A two-dimensional donor in a 60° sector: Temple and Lehmann bounds

In effective atomic units, H = −½∇² − 2/r acts in the 2D continuum region r < 8, 0 < φ < π/3, with ψ = 0 at r = 8 and ψ = 0 on the flat part of the boundary. Enclose E, the lowest level with the angular factor sin 3φ. Levels are counted within that sector.

Bounds, including intermediate ones, are rounded outwards (lower ones down, upper ones up). Gaps and percentages come from the printed numbers.

If E < ρ ≤ E₂, the second level, then (H − E)(H − ρ) ≥ 0. That gives Temple's E ≥ ⟨H⟩ − variance/(ρ − ⟨H⟩) whenever ⟨H⟩ < ρ. Removing the wall at r = 8 lowers every level, to the Coulomb level n = 3 + 3/2 = 9/2, so E₂ ≥ −2²/(2·4.5²) ≥ −0.09877. A share 0.47 of the kinetic energy holds −2/r above its level n = 7/2, −(8/49)/0.47. The other 0.53 sees the empty cavity, whose second level exceeds 0.7443, so E₂ ≥ 0.53·0.7443 − (8/49)/0.47 ≥ 0.04710. The tangent 2/r ≤ (95/32)/r² + 32/95 turns the empty cavity's Bessel order 3 into 7/4. That function's second positive zero exceeds 8.073, so E₂ ≥ 8.073²/128 − 32/95 ≥ 0.1723. Rounding down, take ρ = 0.17.

The angular factor is an eigenfunction of the angular Laplacian with eigenvalue −9. Put r = 8x and write the radial function as r³ f(x). On 0 < x < 1,
  Hf = [−x f″ − 7f′ − 32f]/(128x).
The measure is x⁷ dx, and f needs f(1) = 0. The first three basis functions are
  f₁ = 1 − x,  Hf₁ = −(25/128)/x + 1/4
  f₂ = x − x²,  Hf₂ = −(7/128)/x − 1/8 + (1/4)x
  f₃ = x² − x³,  Hf₃ = −1/8 − (5/128)x + (1/4)x²
i, j | ⟨fᵢ, fⱼ⟩ | ⟨fᵢ, Hfⱼ⟩ | ⟨Hfᵢ, Hfⱼ⟩
1, 1 | 1/360 | −1/64512 | 151/688128
1, 2 | 1/495 | 1/15360 | 515/2064384
2, 2 | 1/660 | 7/56320 | 431/1474560
1, 3 | 1/660 | 13/126720 | 3781/13762560
2, 3 | 1/858 | 19/126720 | 21293/64880640
3, 3 | 1/1092 | 17/99840 | 6059/16220160

Alone, f₁ has ⟨H⟩ = −5/896 ≈ −0.0056 and variance 0.07897. Subtracting 0.07897/0.1756 ≈ 0.4497 gives E ≥ −0.456.
The 2×2 secular equation 14336ε² − 6600ε − 693 = 0 has roots −0.088129 and 0.54851 (rounded up), so E ≤ −0.088129. Lehmann's vector, which maximizes the Temple bound, is near
  f = 5f₁ − 4f₂ = 5 − 9x + 4x²,
  Hf = −(97/128)/x + 7/4 − x,
with ⟨H⟩ = −3559/45696 ≈ −0.0779 and variance 0.008204. Subtracting 0.008204/0.2479 ≈ 0.0331 gives E ≥ −0.1110.
The 3×3 secular equation 5505024ε³ − 9114624ε² + 1188824ε + 219583 = 0 has roots −0.10126, 0.26379 and 1.4932 (rounded up), so E ≤ −0.10126. Lehmann's vector is near
  f = 10f₁ − 15f₂ + 6f₃ = 10 − 25x + 21x² − 6x³,
  Hf = −(145/128)/x + 29/8 − (255/64)x + (3/2)x²,
with ⟨H⟩ = −76771/812800 ≈ −0.0945 and variance 0.002993. Subtracting 0.002993/0.2645 ≈ 0.0113 gives E ≥ −0.1058.

More polynomials close the gap, which is given relative to Δ = E₂ − E ≈ 0.341:
functions | Ritz upper | Temple with Ritz's vector | Lehmann lower | gap/Δ | seconds
1 | 0.00 | −0.46 | −0.46 | 1.3 | 0.002
2 | −0.088 | −0.168 | −0.111 | 0.067 | 0.002
3 | −0.1012 | −0.1188 | −0.1054 | 0.012 | 0.003
4 | −0.10280 | −0.10480 | −0.10355 | 0.0022 | 0.004
6 | −0.1029096 | −0.1029144 | −0.1029116 | 5.9e-6 | 0.008
8 | −0.10290975294 | −0.10290975537 | −0.10290975385 | 2.7e-9 | 0.01

The lower bound that each floor gives, with three functions (the last is min Hψ/ψ for a polynomial with one node):
floor | ρ | Lehmann
free atom | −0.09877 | −1.07799
shared kinetic energy | 0.0471 | −0.11145
inverse-square tangent | 0.1723 | −0.10532
local energy | 0.237 | −0.10310
At ρ = 0.17, raising the lower bound from −0.1054 to −0.10290975385 closes 59% of the 3-function gap.

Local-energy bounds on the same level with ∂ψ/∂r = −σψ at r = 8:
σ | lower | upper
0 | −0.18747 | −0.18746
0.1 | −0.17354 | −0.17353
1 | −0.12825 | −0.12824
∞ (ψ = 0) | −0.10291 | −0.10290